Ground-state bootstrap of a Kerr oscillator with two-photon driving

A bosonic mode a has, with no cut-off on the number of quanta,
  H = 0.25a†³a³ − 0.5a†²a² − 6a†a + 2(a†² + a²) − 0.25(a†²a + a†a²).
Bound its lowest eigenvalue E₀ on both sides.

Bounds, including derived ones, are rounded outwards (lower ones down, upper ones up). Widths and growth factors come from the printed numbers, and keep two significant digits.

Means are taken in a ground state, averaged over complex conjugation, so they are real. The equation of motion is
  [a, H] = 0.75a†²a³ − a†a² − 0.5a†a − 0.25a² + 4a† − 6a
For y(m, n) = ⟨a†ᵐaⁿ⟩, stationarity is the recursion
  0.75(m − n) y(m + 2, n + 2) + 0.25(m − n)(3m + 3n − 7) y(m + 1, n + 1) − 0.25(m − 2n) y(m + 1, n) − 0.25(2m − n) y(m, n + 1) − 4n y(m + 1, n − 1) + 0.25(m − n)(m² + mn + n² − 5m − 5n − 20) y(m, n) + 4m y(m − 1, n + 1) + 0.25n(n − 1) y(m, n − 1) − 0.25m(m − 1) y(m − 1, n) − 2n(n − 1) y(m, n − 2) + 2m(m − 1) y(m − 2, n) = 0
Some of its first cases, as ⟨[O, H]⟩ = 0, are
  O = a: 0.75⟨a†²a³⟩ − ⟨a†a²⟩ − 0.25⟨a²⟩ − 0.5⟨a†a⟩ − 2⟨a⟩ = 0
  O = a²: 1.5⟨a†²a⁴⟩ − 0.5⟨a†a³⟩ − 0.5⟨a³⟩ − ⟨a†a²⟩ − 13⟨a²⟩ + 8⟨a†a⟩ − 0.5⟨a⟩ + 4 = 0
  O = a†a²: 0.75⟨a†³a⁴⟩ + 0.5⟨a†²a³⟩ − 0.75⟨a†²a²⟩ − 4⟨a³⟩ + ⟨a†a²⟩ − 0.5⟨a†a⟩ + 4⟨a⟩ = 0
  O = a³: 2.25⟨a†²a⁵⟩ + 1.5⟨a†a⁴⟩ − 0.75⟨a⁴⟩ − 1.5⟨a†a³⟩ − 19.5⟨a³⟩ + 12⟨a†a²⟩ − 1.5⟨a²⟩ + 12⟨a⟩ = 0
No operator lowers the ground energy, so ⟨O†[H, O]⟩ ≥ 0:
  O = a: −0.75⟨a†³a³⟩ + ⟨a†²a²⟩ + 0.75⟨a†a²⟩ − 4⟨a²⟩ + 6⟨a†a⟩ ≥ 0
  O = a†: 0.75⟨a†³a³⟩ + 1.25⟨a†²a²⟩ − 0.75⟨a†a²⟩ + 4⟨a²⟩ − 8⟨a†a⟩ − ⟨a⟩ − 6 ≥ 0
  O = a†a: 0.25⟨a†a²⟩ − 8⟨a²⟩ ≥ 0
  O = a²: −1.5⟨a†⁴a⁴⟩ + 0.5⟨a†³a³⟩ + 1.5⟨a†²a³⟩ − 8⟨a†a³⟩ + 13⟨a†²a²⟩ + 0.5⟨a†a²⟩ − 4⟨a²⟩ ≥ 0
  O = a†²: 1.5⟨a†⁴a⁴⟩ + 11.5⟨a†³a³⟩ − 1.5⟨a†²a³⟩ + 8⟨a†a³⟩ + 2⟨a†²a²⟩ − 7.5⟨a†a²⟩ + 20⟨a²⟩ − 55⟨a†a⟩ − 6⟨a⟩ − 26 ≥ 0

For a short certificate, H equals −38.1 + v†Gv, where the positive pivots of G's Gaussian elimination show that it is a sum of squares:
  v = (a†a², a², a†a, a, a†, 1), G = [0.25, −0.0137, 0.0137, −0.8091, 0.373, −0.29; −0.0137, 0.2162, −0.373, −0.0138, 0, 2.835; 0.0137, −0.373, 0.652, 0.0555, −0.0154, −4.928; −0.8091, −0.0138, 0.0555, 2.6402, −1.208, 0.18; 0.373, 0, −0.0154, −1.208, 0.5638, −0.1646; −0.29, 2.835, −4.928, 0.18, −0.1646, 37.5362], pivots ≈ 0.25, 0.22, 0.0081, 0.0059, 0.0016, 0.10
So E₀ ≥ −38.1.

By themselves, squares O†O with O above degree 3 add nothing, since their leading terms can't cancel. They count in the rows that impose both ⟨O†O⟩ ≥ 0 and ⟨O†[H, O]⟩ ≥ 0. The table has the least and greatest ⟨H⟩ that the constraints allow, for all O up to a degree, from exactly checked semidefinite duals. The width between them is relative to 4.85, the best upper bound's gain over the best coherent state, whose energy is about −32.535.

constraints | free moments | lower | upper | width | seconds
squares only | 15 | −37.61 | none | — | 0.02
both, degree 3 | 17 | −37.61 | −26.94 | 2.2 | 0.06
both, degree 4 | 22 | −37.420 | −35.61 | 0.37 | 0.1
both, degree 5 | 27 | −37.38677487 | −37.345 | 0.0086 | 0.2
both, degree 6 | 32 | −37.38677452 | −37.360 | 0.0055 | 0.6
both, degree 7 | 37 | −37.38677452 | −37.370 | 0.0035 | 1
both, degree 8 | 42 | −37.38677452 | −37.38677451 | 2.1×10⁻⁹ | 3

A trial state with 70 oscillator states gives E₀ ≤ −37.38677451. With constraints left out at degree 5, each bound's distance from the opposite end of the best interval, [−37.38677452, −37.38677451], grows by the factor in brackets:

restriction | lower | upper
O above degree 3 only annihilates | −37.468 (×2.3×10⁵) | −31.20 (×150)
O above degree 3 has at most one creation operator | −37.420 (×92000) | −33.40 (×95)
⟨O†[H, O]⟩ ≥ 0 only to degree 4, stationarity kept | −37.38763 (×2400) | −36.24 (×27)
⟨O†O⟩ only to degree 4 | −37.398 (×31000) | −37.27 (×2.8)

With ⟨H⟩ at most the trial state's energy, the constraints bound other means, beside uncertified values.

mean of | certified at degree 5 | an optimum with squares only
a†a | [5.10878, 5.10888] | 5.13
a†²a² | [22.72192, 22.72277] | 22.79
a† + a | [0.34653, 0.34655] | 0.36
a†² + a² | [−8.32796, −8.32788] | −8.29

The best coherent state, rounded to a = 0.1 + 2.1i, gives E₀ ≤ −32.521. On the Fock states |3⟩, |5⟩, |6⟩, |7⟩, |8⟩,
  H = [−19.5, 4√5, 0, 0, 0; 4√5, −25, −1.25√6, 2√42, 0; 0, −1.25√6, −21, −1.5√7, 4√14; 0, 2√42, −1.5√7, −10.5, −3.5√2; 0, 0, 4√14, −3.5√2, 8],
and the vector (−0.52, 1, 0.18, −0.49, −0.12) gives E₀ ≤ −36.59. The ratio ⟨a†²a²⟩/⟨a†a⟩² is in [0.8705, 0.8707], so the number distribution is narrower than Poisson's.